Extended Bose–Hubbard model on the tetragonal lattice at filling 1/3

Each site of the infinite tetragonal lattice (square layers directly above one another) holds any number of bosons, n = b†b. A site has 4 in-plane bonds and 2 interlayer bonds.
H = −Σ_in-plane K_ij − ½ Σ_interlayer K_ij + 2 Σ_in-plane n_i n_j + Σ_interlayer n_i n_j + Σ u_i, with K_ij = b_i†b_j + h.c. and u = 6n(n − 1).
Bound e, the lowest energy per site at mean density ⟨n⟩ = 1/3.

Bounds and percentage ranges are rounded outwards (lower ends down, upper ends up). Gaps and other percentages come from the printed numbers.

Anderson's bound writes H as a sum of overlapping cluster Hamiltonians h, each at least its lowest level. A chemical potential handles the density: replacing u by v = u + 5n shifts e by 5/3. Each h conserves N = Σ n, so small N can be diagonalized (levels at or near the minimum are rounded down, to certified floors). For the tail of large N, h is bounded by a sum of one-site floors, since ±K_ij ≤ n_i + n_j, and n_i n_j ≥ 0.
An in-plane bond has h = −K₁₂ + 2n₁n₂ + 0.2(v₁ + v₂). On |1, 1⟩, |2, 0⟩ (symmetrized) it is [4, −2; −2, 4.4]. For N = 0…2 the lowest levels are 0, −0.0001, 2.19. For whole n the floor is 1.2n² − 1.2n ≥ 0 on each end, so h ≥ 0 for all N.
An interlayer bond has 1/2 times the h of an in-plane bond.
So e ≥ −5/3 + 2 × (−0.0001) − 0.0001 ≥ −1.667.

For the star of bonds around a site, let h be 0.59u + 0.46n at the centre, plus the mean of 0.32u + 0.02n − 2K + 4n n_centre over its 4 in-plane neighbours, plus the mean of 0.09u − 0.1n − 0.5K + n n_centre over its 2 interlayer neighbours. For N = 0…6 the lowest levels are 0, −0.856, −0.991, −0.992, −0.915, −0.762, −0.522, and none is below −0.077 from there to N = 14. For whole n the floor is 3.54n² − 5.58n ≥ n − 3.04 on the centre, 0.48n² − 0.975n ≥ n − 2.03 on each of 4 tips and 0.27n² − 0.57n ≥ n − 2.28 on each of 2 tips, so h ≥ N − 15.72, which is at least −0.72 from N = 15 on. The stars add up to H with u replaced by u + 0.38n, so e ≥ −19/150 − 0.992 ≥ −1.119.

Trial states bound e from above. The best Gutzwiller product of one-site states that was found has probabilities P(0), P(1), … ≈ 0.679, 0.308, 0.013, <0.001, … with |⟨b⟩| = 0.55. From its unrounded amplitudes, on-site energy 0.153, neighbours' interaction 0.556 and hopping −1.496 give e ≤ −0.787. Products of clusters of 2 sites, holding 1/4 of the in-plane bonds, give −0.817. Those of 4 sites, holding 1/2 of the in-plane bonds, give −0.849.

In the table, a cluster's bonds first have equal weights within a class, each with its share of its ends. Then each u, n, K_ij and n_i n_j gets its own weight. The chemical potential is optimized for every entry. Sectors up to the listed N are certified one by one, on symmetric states, which hold the lowest level by Perron–Frobenius. A double star is a bond and every bond that touches it. An asterisk means that the tail's floor is reached, so a higher N could do better. Gaps from the reweighted bounds to −0.849 are relative to T = 1.47, the size of the hopping energy in the cluster product.
clusters | sites | N ≤ | states in the largest sector | e ≥ (equal) | e ≥ (reweighted) | gap | seconds
bonds | 2, 2 | 24 | 13 | −1.667 | −1.667 | 56% | 0.2
4-rings | 4, 4 | 5 | 14 | −1.344 | −1.337 | 33% | 0.1
stars | 7 | 16 | 3927 | −1.155 | −1.118 | 18% | 3
double stars | 12, 12 | 15 | 152481 | −1.381* | −1.108* | 18% | 190

For the double stars, leaving the weights of n, of u or of the bonds unoptimized gives −1.132, −1.282 or −1.140. With all weights free, also making equivalent sites agree on every P(n) up to n = 4 gives −1.107. Thus −1.107 ≤ e ≤ −0.849, and the Gutzwiller bound is too high by 4.2% to 22% of T.

With the hopping scaled by s, using reweighted stars:
s | e ≥ | Gutzwiller e ≤ | its largest |⟨b⟩|
1/4 | −0.193 | −0.027 | 0.49
1/2 | −0.405 | −0.130 | 0.55
3/4 | −0.735 | −0.420 | 0.54
5/4 | −1.510 | −1.166 | 0.55
3/2 | −1.908 | −1.553 | 0.56
2 | −2.714 | −2.342 | 0.56
As e is concave in s, the true hopping energy at s = 1 is at least (−2.714 + 0.849)/1 = −1.865 and at most (−0.849 + 0.405)/0.5 = −0.888.